Density-matrix bounds for thiazyl fluoride (FSN) as the N–S bond stretches, (6e, 5o)

The model geometry is Cs, with these bond lengths in Å: N–S 1.45; S–F 1.67. Angle: F–S–N 116°. From there N–S is set to r = 1.2, 1.45, 1.7, 2.1, 2.5, 2.9 and 3.6 Å, the pieces moving rigidly. At each point H is the Coulomb Hamiltonian of 6 electrons in the 5 natural orbitals of a ¹A′ CASSCF/cc-pVDZ solution, with 13 inner orbitals (11 a′, 2 a″) kept full. This finite model is defined by its integrals in double precision, and its lower bounds say nothing about the continuum.

Orbitals at 1.45 Å (Cs labels; main atomic weights):
1 (a′): on N; N 2s 64%, N 2p 22%
2 (a′): in-plane π(N–S); N 2p 71%, S 3p 14%
3 (a″): π(N–S); S 3p 55%, N 2p 41%
4 (a″): π*(N–S); N 2p 58%, S 3p 39%
5 (a′): in-plane π*(N–S); S 3p 45%, N 2p 28%, non-valence 10%

E(r) is H's lowest singlet eigenvalue, in millihartree (mEh) from −551.314 hartree. The correlation energy will mean its depth below the restricted Hartree–Fock solution of H that is reached from Φ, the closed-shell determinant of these orbitals with most weight in that state. How do the lower bounds hold up along this path, and do MP2 or coupled cluster fall below them?

Energy bounds are rounded outwards (lower ones down, upper ones up), and MP2, CCSD and CCSD(T) energies towards E. The bounds' gaps, and the percentages that follow, come from the printed numbers, and are rounded up where marked ≤.

⟨H⟩ is linear in the one- and two-electron density matrices (the moments), so its minimum under conditions that every state obeys is a lower bound, here certified in interval arithmetic. The minimizing moments are called the optimum. With annihilators a, occupations n = a†a and their total N, ⟨B†B⟩ ≥ 0 for any linear combination B of monomials aa (D), a†a† (Q) or a†a (G). For aaa (T1) or a†aa (T2), the three-electron terms cancel in ⟨B†B + BB†⟩ ≥ 0. The moments are spin-invariant, and obey the sum rules ⟨X(N − 6)⟩ = ⟨XS_z⟩ = 0 for X = 1 or a†a.

Full CI gives the trial state Ψ (¹A′), which is numerically exact, so the gaps below are the lower bounds' own slack.
r | natural occupations | weight of Φ | correlation energy | E ≤
1.2 Å | 1.99 1.97 1.96 0.05 0.03 | 0.96 | 60.9 | 71.122
1.45 Å | 1.99 1.94 1.92 0.09 0.06 | 0.93 | 78.2 | −81.473
1.7 Å | 1.99 1.93 1.89 0.12 0.07 | 0.91 | 85.0 | −32.519
2.1 Å | 1.98 1.88 1.87 0.14 0.13 | 0.87 | 94.3 | 58.864
2.5 Å | 1.97 1.82 1.71 0.30 0.20 | 0.75 | 116 | 110.669
2.9 Å | 1.97 1.78 1.50 0.51 0.25 | 0.55 | 150 | 133.504
3.6 Å | 2.00 1.96 1.12 0.88 0.04 | 0.55 | 214 | 142.530

Lower bounds, with each gap as a share of the correlation energy:
r | DQ | DQG | DQG+T1 | DQG+T1+T2
1.2 Å | −72.1 (235%) | 69.395 (2.8%) | 70.076 (1.7%) | 70.872 (0.41%)
1.45 Å | −291 (268%) | −85.02 (4.5%) | −83.52 (2.6%) | −82.032 (0.71%)
1.7 Å | −271 (281%) | −37.90 (6.3%) | −35.54 (3.6%) | −33.198 (0.80%)
2.1 Å | −218 (294%) | 51.18 (8.1%) | 53.11 (6.1%) | 56.997 (2.0%)
2.5 Å | −201 (269%) | 103.98 (5.8%) | 105.73 (4.3%) | 109.461 (1.0%)
2.9 Å | −212 (230%) | 128.71 (3.2%) | 129.91 (2.4%) | 132.946 (0.37%)
3.6 Å | −128 (126%) | 141.242 (0.60%) | 142.451 (0.037%) | 142.528 (≤ 0.00094%)
mean seconds | 0.02 | 0.04 | 0.06 | 0.2

Next is the DQG optimum, uncertified. An eigenvalue is the least value of a condition's mean square over B with coefficients of norm 1 (– if above −10⁻⁵).
r | DQG gap | largest difference from Ψ's occupations | T1 eigenvalue | T2 eigenvalue | gap closed by T1
1.2 Å | 1.727 | 0.0033 | −0.0022 | −0.0034 | 39%
1.45 Å | 3.547 | 0.0091 | −0.0062 | −0.0097 | 42%
1.7 Å | 5.381 | 0.015 | −0.0095 | −0.014 | 44%
2.1 Å | 7.684 | 0.036 | −0.0090 | −0.016 | 25%
2.5 Å | 6.689 | 0.063 | −0.0099 | −0.016 | 26%
2.9 Å | 4.794 | 0.13 | −0.012 | −0.019 | 25%
3.6 Å | 1.288 | 0.017 | −0.012 | −0.015 | 94%

At 1.45 Å, Ψ has the leading weights |22200⟩ 0.929, |22020⟩ 0.024, |21111⟩ 0.024 (digits are occupations of that point's natural orbitals, in order). The DQG optimum violates T2, for example on orbitals 2 [in-plane π(N–S)], 3 [π(N–S)], 4 [π*(N–S)] and 5 [in-plane π*(N–S)]. Take B₁ = a†₄↓a₅↑a₃↑ and B₂ = a†₃↓a₃↑a₂↑ (braces are anticommutators).
rounded mean of | Ψ | DQG
{B₁†, B₁} = n₃↑(1−n₄↓)n₅↑ + (1−n₃↑)n₄↓(1−n₅↑) = n₄↓ − n₃↑n₄↓ + n₃↑n₅↑ − n₄↓n₅↑ | 0.0387 | 0.0436
{B₂†, B₂} = n₂↑n₃↑(1−n₃↓) + (1−n₂↑)(1−n₃↑)n₃↓ | 0.0065 | 0.0033
{B₁†, B₂} = −[n₃↑ + (1−n₃↑)]a†₃↓a†₅↑a₄↓a₂↑ = −a†₃↓a†₅↑a₄↓a₂↑ | −0.0152 | −0.0174
In the last column the cross term's size exceeds the Cauchy–Schwarz limit √(0.0436×0.0033) = 0.0120. For B = B₁ + 2B₂, ⟨B†B + BB†⟩ = 0.0436 + 4×0.0033 − 4×0.0174 = −0.0128, against 0.0039 in Ψ. Alone, this 2×2 block gives E ≥ −84.43, closing 17% of the gap.

That optimum also violates T1, for example on orbitals 3 [π(N–S)], 4 [π*(N–S)] and 5 [in-plane π*(N–S)]. Take B₁ = a₅↑a₄↑a₃↓ and B₂ = a₅↓a₄↑a₃↑.
rounded mean of | Ψ | DQG
{B₁†, B₁} = n₃↓n₄↑n₅↑ + (1−n₃↓)(1−n₄↑)(1−n₅↑) = 1 − n₃↓ − n₄↑ − n₅↑ + n₃↓n₄↑ + n₃↓n₅↑ + n₄↑n₅↑ | 0.0066 | 0.0038
{B₂†, B₂} = n₃↑n₄↑n₅↓ + (1−n₃↑)(1−n₄↑)(1−n₅↓) | 0.0021 | 0.0028
{B₁†, B₂} = [n₄↑ + (1−n₄↑)]a†₃↓a†₅↑a₅↓a₃↑ = a†₃↓a†₅↑a₅↓a₃↑ | 0.0036 | 0.0059
In the last column the cross term's size exceeds the Cauchy–Schwarz limit √(0.0038×0.0028) = 0.0033. For B = B₁ − B₂, ⟨B†B + BB†⟩ = 0.0038 + 0.0028 − 2×0.0059 = −0.0052, against 0.0015 in Ψ. Alone, this 2×2 block gives E ≥ −84.93, closing 2.5% of the gap.

At 2.1 Å, where the DQG gap is largest in mEh, Ψ has the leading weights |22200⟩ 0.869, |21111⟩ 0.051, |22002⟩ 0.028. The DQG optimum violates T1, for example on orbitals 1 [N 2s], 2 [π(N–S)], 3 [σ(N–S)], 4 [π*(N–S)] and 5 [σ*(N–S)]. Take B₁ = a₄↓a₄↑a₃↑, B₂ = a₅↑a₄↑a₂↓ and B₃ = a₅↑a₃↑a₁↓.
rounded mean of | Ψ | DQG
{B₁†, B₁} = n₃↑n₄↑n₄↓ + (1−n₃↑)(1−n₄↑)(1−n₄↓) = 1 − n₃↑ − n₄↑ − n₄↓ + n₃↑n₄↑ + n₃↑n₄↓ + n₄↑n₄↓ | 0.0638 | 0.0806
{B₂†, B₂} = n₂↓n₄↑n₅↑ + (1−n₂↓)(1−n₄↑)(1−n₅↑) | 0.0232 | 0.0187
{B₃†, B₃} = n₁↓n₃↑n₅↑ + (1−n₁↓)(1−n₃↑)(1−n₅↑) | 0.0022 | 0.0000
{B₁†, B₂} = [n₄↑ + (1−n₄↑)]a†₃↑a†₄↓a₅↑a₂↓ = a†₃↑a†₄↓a₅↑a₂↓ | 0.0348 | 0.0380
{B₁†, B₃} = −[n₃↑ + (1−n₃↑)]a†₄↑a†₄↓a₅↑a₁↓ = −a†₄↑a†₄↓a₅↑a₁↓ | −0.0002 | −0.0026
{B₂†, B₃} = [n₅↑ + (1−n₅↑)]a†₂↓a†₄↑a₃↑a₁↓ = a†₂↓a†₄↑a₃↑a₁↓ | 0.0003 | 0.0023
For B = B₁ − 2B₂ + 2B₃, the last column gives ⟨B†B + BB†⟩ = 0.0806 + 4×0.0187 + 4×0.0000 − 4×0.0380 − 4×0.0026 − 8×0.0023 = −0.0254, against 0.0230 in Ψ. Alone, this 3×3 block gives E ≥ 51.27, closing 1.2% of the gap.

That optimum also violates T2, for example on orbitals 2 [π(N–S)], 3 [σ(N–S)] and 5 [σ*(N–S)]. Take B₁ = a†₂↓a₃↑a₂↑ and B₂ = a†₅↓a₅↑a₃↑.
rounded mean of | Ψ | DQG
{B₁†, B₁} = n₂↑(1−n₂↓)n₃↑ + (1−n₂↑)n₂↓(1−n₃↑) = n₂↓ − n₂↑n₂↓ + n₂↑n₃↑ − n₂↓n₃↑ | 0.0225 | 0.0166
{B₂†, B₂} = n₃↑n₅↑(1−n₅↓) + (1−n₃↑)(1−n₅↑)n₅↓ | 0.0015 | 0.0028
{B₁†, B₂} = −[n₃↑ + (1−n₃↑)]a†₂↑a†₅↓a₅↑a₂↓ = −a†₂↑a†₅↓a₅↑a₂↓ | −0.0051 | −0.0109
In the last column the cross term's size exceeds the Cauchy–Schwarz limit √(0.0166×0.0028) = 0.0068. For B = B₁ + 2B₂, ⟨B†B + BB†⟩ = 0.0166 + 4×0.0028 − 4×0.0109 = −0.0158, against 0.0081 in Ψ. Alone, this 2×2 block gives E ≥ 51.25, closing 0.9% of the gap.

At 3.6 Å, Ψ has the leading weights |22200⟩ 0.550, |22020⟩ 0.432, |20202⟩ 0.010. The DQG optimum violates T2, for example on orbitals 2 [on N], 3 [σ(N–S)] and 4 [σ*(N–S)]. Take B₁ = a†₂↓a₃↓a₂↑ and B₂ = a†₂↓a₄↓a₂↑.
rounded mean of | Ψ | DQG
{B₁†, B₁} = n₂↑(1−n₂↓)n₃↓ + (1−n₂↑)n₂↓(1−n₃↓) = n₂↓ − n₂↑n₂↓ + n₂↑n₃↓ − n₂↓n₃↓ | 0.000 | 0.000
{B₂†, B₂} = n₂↑(1−n₂↓)n₄↓ + (1−n₂↑)n₂↓(1−n₄↓) | 0.000 | 0.000
{B₁†, B₂} = [n₂↑(1−n₂↓) − (1−n₂↑)n₂↓]a†₃↓a₄↓ = (n₂↑ − n₂↓)a†₃↓a₄↓ | 0.000 | −0.007
In the last column B₁ has a mean square of about zero, which by Cauchy–Schwarz leaves no room for such a cross term. For B = B₁ + B₂, ⟨B†B + BB†⟩ = 0.000 + 0.000 − 2×0.007 = −0.014, against 0.000 in Ψ. Alone, this 2×2 block, the better of two tried, gives E ≥ 142.388, closing 89% of the gap.

MP2, CCSD (iterated from the CISD amplitudes) and CCSD(T) are floating-point values for the same H, on the restricted Hartree–Fock solution that Φ relaxes to.
r | HOMO–LUMO gap (hartree) | MP2 | CCSD | CCSD(T)
1.2 Å | 0.77 | 82.4 | 71.53 | 71.41
1.45 Å | 0.61 | −63.0 | −79.59 | −80.57
1.7 Å | 0.52 | −5.5 | −28.1 | −31.27
2.1 Å | 0.46 | 100.1 | 68.9 | 63.3
2.5 Å | 0.38 | 166.1 | 120.3 | 119.2
2.9 Å | 0.28 | 201.3 | 137.2 | 137.1
3.6 Å | 0.18 | 210.0 | 142.531 | 142.537
All the values shown lie above the upper bounds, and so above E.

One point's lower bound and another's upper bound enclose E(3.6 Å) − E(1.45 Å), which the trial energies put at 224.003.
conditions | at least | at most | width over that
DQG | 141.242 − (−81.473) = 222.715 | 142.530 − (−85.02) = 227.55 | 2.2%
DQG+T1 | 142.451 − (−81.473) = 223.924 | 142.530 − (−83.52) = 226.05 | 0.95%
DQG+T1+T2 | 142.528 − (−81.473) = 224.001 | 142.530 − (−82.032) = 224.562 | 0.25%
DQG proves that 1.45 Å is the lowest of these points in this orbital space, whereas DQ cannot rule out 1.7 Å, 2.1 Å, 2.5 Å, 2.9 Å or 3.6 Å.